Building Bazley's bound for ¹Σ⁺, ³Σ⁺ and ³Π in OC¹²⁺ at R = 1 bohr

Two electrons move in the continuum around fixed nuclei: O and C are a distance R apart, where R = 1. In atomic units Ĥ = h₁ + h₂ + 1/r₁₂, with h = −∇²/2 − 8/r_O − 6/r_C. Energies omit the nuclear repulsion, 48/1 = 48. The point group is C∞v, of whose rotations about the z axis only multiples of 45° are used to sort the states. In each of the sectors ¹Σ⁺ (totally symmetric), ³Σ⁺ and ³Π (transforming like x), the levels are E₀ ≤ E₁ ≤ …, with each multiplet counted once. Which configurations carry the lower bound on E₀?

Bounds are rounded outwards (lower ones down, upper ones up). Gaps and percentages come from the printed numbers.

The states of h below −4.42 are counted by the eigenvalues above 1 of its Birman–Schwinger kernel. Expanding that in 1300 Sturmians, with a bound on the rest, shows that eigenvalue number 32 is at most 0.976, so there are only 31: 11×σ + 6×π + 3×δ + φ. Gaussian orbitals |i⟩ approximate those, and 4×σ + 2×π more, marked °, allow for correlation. Bounds on their residuals prove h ≥ Σ eᵢ|i⟩⟨i| − 4.42(1 − P), where P projects on all 39. These are the main ones used below, with their radius about the centre of charge, their mean inverse distance from each kind of centre (which shows where they sit) and their e:

orbital | √⟨r²⟩ | ⟨1/r_O⟩ | ⟨1/r_C⟩ | e
1σ | 0.474 | 7.99 | 1.01 | −38.048
2σ | 0.615 | 1.05 | 5.93 | −26.149
3σ | 0.554 | 2.13 | 1.89 | −15.247
1π | 0.705 | 1.92 | 1.15 | −13.969
4σ | 0.96 | 2.10 | 0.77 | −12.409
2π | 0.88 | 1.27 | 1.58 | −10.783
5σ | 1.2 | 0.83 | 1.65 | −10.035
3π | 1.4 | 0.98 | 0.75 | −7.385
4π | 1.2 | 1.00 | 1.03 | −6.718
8σ | 1.7 | 1.01 | 0.55 | −6.556
5π | 1.7 | 0.75 | 0.83 | −5.942
6π | 2.3 | 0.61 | 0.51 | −4.561
12σ° | 0.96 | 4.00 | 1.29 | −2.708
7π° | 1.0 | 1.47 | 2.74 | −2.422
8π° | 0.98 | 3.15 | 1.34 | −1.982
13σ° | 1.1 | 1.49 | 2.76 | −1.437
14σ° | 0.90 | 4.10 | 4.21 | 0.244
15σ° | 0.98 | 3.99 | 4.32 | 1.191

Without repulsion a configuration has its bare energy, the sum of its e. A state with an electron outside P is only known to lie above −38.048 − 4.42 = −42.468, a ceiling on every bound from these orbitals. Bazley's projection restores part of the repulsion: by Cauchy–Schwarz, 1/r₁₂ is at least the operator that is (Q r₁₂ Q)⁻¹ on a set Q of configurations and 0 elsewhere, so that replacement lowers every level. A bound is set either by an eigenvalue of the matrix inside Q or by something left outside. Q starts from the lowest configuration. Each later step adds the lowest one outside if that holds the bound down, and otherwise the one that gains most at that step. The first few give a certificate: with their bare energies D on a diagonal and a rounded matrix M ≥ Q r₁₂ Q, completing squares in D + M⁻¹ − x leaves as many negative ones as there are eigenvalues below x. That is done with the exact M⁻¹ and shown rounded, without terms under 0.0005, and rounding M and x can leave it a little below the table's row for the same configurations. The conclusions use each table's last row, and not these short certificates.

¹Σ⁺ has 15·16/2 (σ⊗σ) + 8·9/2 (π⊗π) + 3·4/2 (δ⊗δ) + 1·2/2 (φ⊗φ) = 163 configurations. From above, 128 correlated Gaussians give −71.2144, which leaves 4.8816 to recover from bare (1σ)².

added to Q | its bare energy | bound set by | E₀ ≥ | recovered
(1σ)² | −38.048 − 38.048 = −76.096 | Q's matrix | −72.448 | 74.7%
1σ 4σ | −38.048 − 12.409 = −50.457 | Q's matrix | −72.375 | 76.2%
1σ 3σ | −38.048 − 15.247 = −53.295 | Q's matrix | −72.328 | 77.2%
1σ 12σ° | −38.048 − 2.708 = −40.756 | Q's matrix | −72.293 | 77.9%
1σ 8σ | −38.048 − 6.556 = −44.604 | Q's matrix | −72.251 | 78.8%
1σ 14σ° | −38.048 + 0.244 = −37.804 | Q's matrix | −72.210 | 79.6%
1σ 15σ° | −38.048 + 1.191 = −36.857 | Q's matrix | −72.140 | 81.0%
all 163 |  | Q's matrix | −71.766 | 88.7%

For the first three, with x = −72.34:

rows of M | rows of M⁻¹, to four decimals | diagonal of D + M⁻¹ − x
0.275  −0.063  0.054 | 3.7650  0.3211  −0.2802 | 0.0090
−0.063  0.688  −0.058 | 0.3211  1.4917  0.1050 | 23.3747
0.054  −0.058  0.659 | −0.2802  0.1050  1.5497 | 20.5947

The quadratic form is about 23.375(v₂ + 0.014v₁ + 0.004v₃)² + 20.594(v₃ − 0.014v₁)² + 0.0007v₁². Outside Q nothing is below 1σ 2σ at −64.197, so E₀ ≥ −72.34, against the table's −72.328.

³Σ⁺ has 15·14/2 (σ⊗σ) + 8·7/2 (π⊗π) + 3·2/2 (δ⊗δ) = 136 configurations. From above, 256 correlated Gaussians give −63.1000, which leaves 1.0970 to recover from bare 1σ 2σ.

added to Q | its bare energy | bound set by | E₀ ≥ | recovered
1σ 2σ | −38.048 − 26.149 = −64.197 | Q's matrix | −63.205 | 90.4%
1σ 3σ | −38.048 − 15.247 = −53.295 | Q's matrix | −63.192 | 91.6%
1σ 5σ | −38.048 − 10.035 = −48.083 | Q's matrix | −63.186 | 92.2%
2σ 3σ | −26.149 − 15.247 = −41.396 | Q's matrix | −63.181 | 92.6%
1σ 13σ° | −38.048 − 1.437 = −39.485 | Q's matrix | −63.178 | 92.9%
2σ 4σ | −26.149 − 12.409 = −38.558 | Q's matrix | −63.175 | 93.2%
2σ 12σ° | −26.149 − 2.708 = −28.857 | Q's matrix | −63.172 | 93.4%
all 136 |  | Q's matrix | −63.160 | 94.5%

For the first three, with x = −63.188:

rows of M | rows of M⁻¹, to four decimals | diagonal of D + M⁻¹ − x
1.009  −0.103  −0.089 | 1.0120  0.1503  0.0631 | 0.0030
−0.103  0.689  0.011 | 0.1503  1.4739  −0.0020 | 11.3669
−0.089  0.011  1.402 | 0.0631  −0.0020  0.7173 | 15.8223

The quadratic form is about 15.822(v₃ + 0.004v₁)² + 11.367(v₂ + 0.013v₁)² + 0.0007v₁². Outside Q nothing is below 1σ 4σ at −50.457, so E₀ ≥ −63.188, against the table's −63.186.

³Π has 15·8 (σ⊗π) + 8·3 (π⊗δ) + 3·1 (δ⊗φ) = 147 configurations. From above, 256 correlated Gaussians give −50.3309, which leaves 1.6861 to recover from bare 1σ 1π.

added to Q | its bare energy | bound set by | E₀ ≥ | recovered
1σ 1π | −38.048 − 13.969 = −52.017 | Q's matrix | −50.580 | 85.2%
1σ 2π | −38.048 − 10.783 = −48.831 | Q's matrix | −50.537 | 87.8%
1σ 3π | −38.048 − 7.385 = −45.433 | Q's matrix | −50.504 | 89.7%
1σ 8π° | −38.048 − 1.982 = −40.030 | Q's matrix | −50.493 | 90.4%
1σ 5π | −38.048 − 5.942 = −43.990 | Q's matrix | −50.479 | 91.2%
1σ 6π | −38.048 − 4.561 = −42.609 | Q's matrix | −50.466 | 92.0%
1σ 7π° | −38.048 − 2.422 = −40.470 | Q's matrix | −50.453 | 92.8%
all 147 |  | Q's matrix | −50.395 | 96.2%

For the first three, with x = −50.508:

rows of M | rows of M⁻¹, to four decimals | diagonal of D + M⁻¹ − x
0.697  −0.180  −0.157 | 1.5398  0.2580  0.1707 | 0.0308
−0.180  1.030  0.067 | 0.2580  1.0173  −0.0210 | 2.6943
−0.157  0.067  1.315 | 0.1707  −0.0210  0.7819 | 5.8569

The quadratic form is about 5.857(v₃ + 0.029v₁ − 0.004v₂)² + 2.694(v₂ + 0.096v₁)² + 0.0010v₁². Outside Q nothing is below 1σ 4π at −44.766, so E₀ ≥ −50.508, against the table's −50.504.

Taking out of the full Q every configuration with an orbital of one symmetry lowers the bounds by:

orbitals | ¹Σ⁺ | ³Σ⁺ | ³Π
σ | 4.330 (to bare (1σ)²) | 1.037 (to bare 1σ 2σ) | 1.622 (to bare 1σ 1π)
π | 0.095 | 0.001 | 1.622 (to bare 1σ 1π)
δ | under 0.001 | under 0.001 | 0.006
φ | under 0.001 | unused | under 0.001

The full bounds took 32 s. In the vector that attains each (uncertified), the slack comes from the projected repulsion and from replacing h by e. Those two parts reach from the unrounded bound up to that vector's own true energy, and so need not add up to the gap to the Gaussians' upper bound. That gap is also given relative to the ionization energy (the ion's ground energy, from a separate trial function, less this level's upper bound: −38.022 + 71.214 = 33.192 for ¹Σ⁺, −38.022 + 63.100 = 25.078 for ³Σ⁺, −38.022 + 50.330 = 12.308 for ³Π).

sector | leading weights | true − projected repulsion | ⟨h₁ + h₂⟩ − bare | gap
¹Σ⁺ | (1σ)² 0.997, 1σ 4σ 0.00067, 1σ 3σ 0.00065 | 4.7635 − 4.2505 = 0.5130 | 0.0648 | 0.5516 (1.7%)
³Σ⁺ | 1σ 2σ 0.999, 1σ 3σ 0.00019 | 1.0354 − 1.0335 = 0.0019 | 0.0597 | 0.0600 (0.24%)
³Π | 1σ 1π 0.980, 1σ 2π 0.016, 1σ 3π 0.0018 | 1.5793 − 1.5424 = 0.0369 | 0.0358 | 0.0641 (0.52%)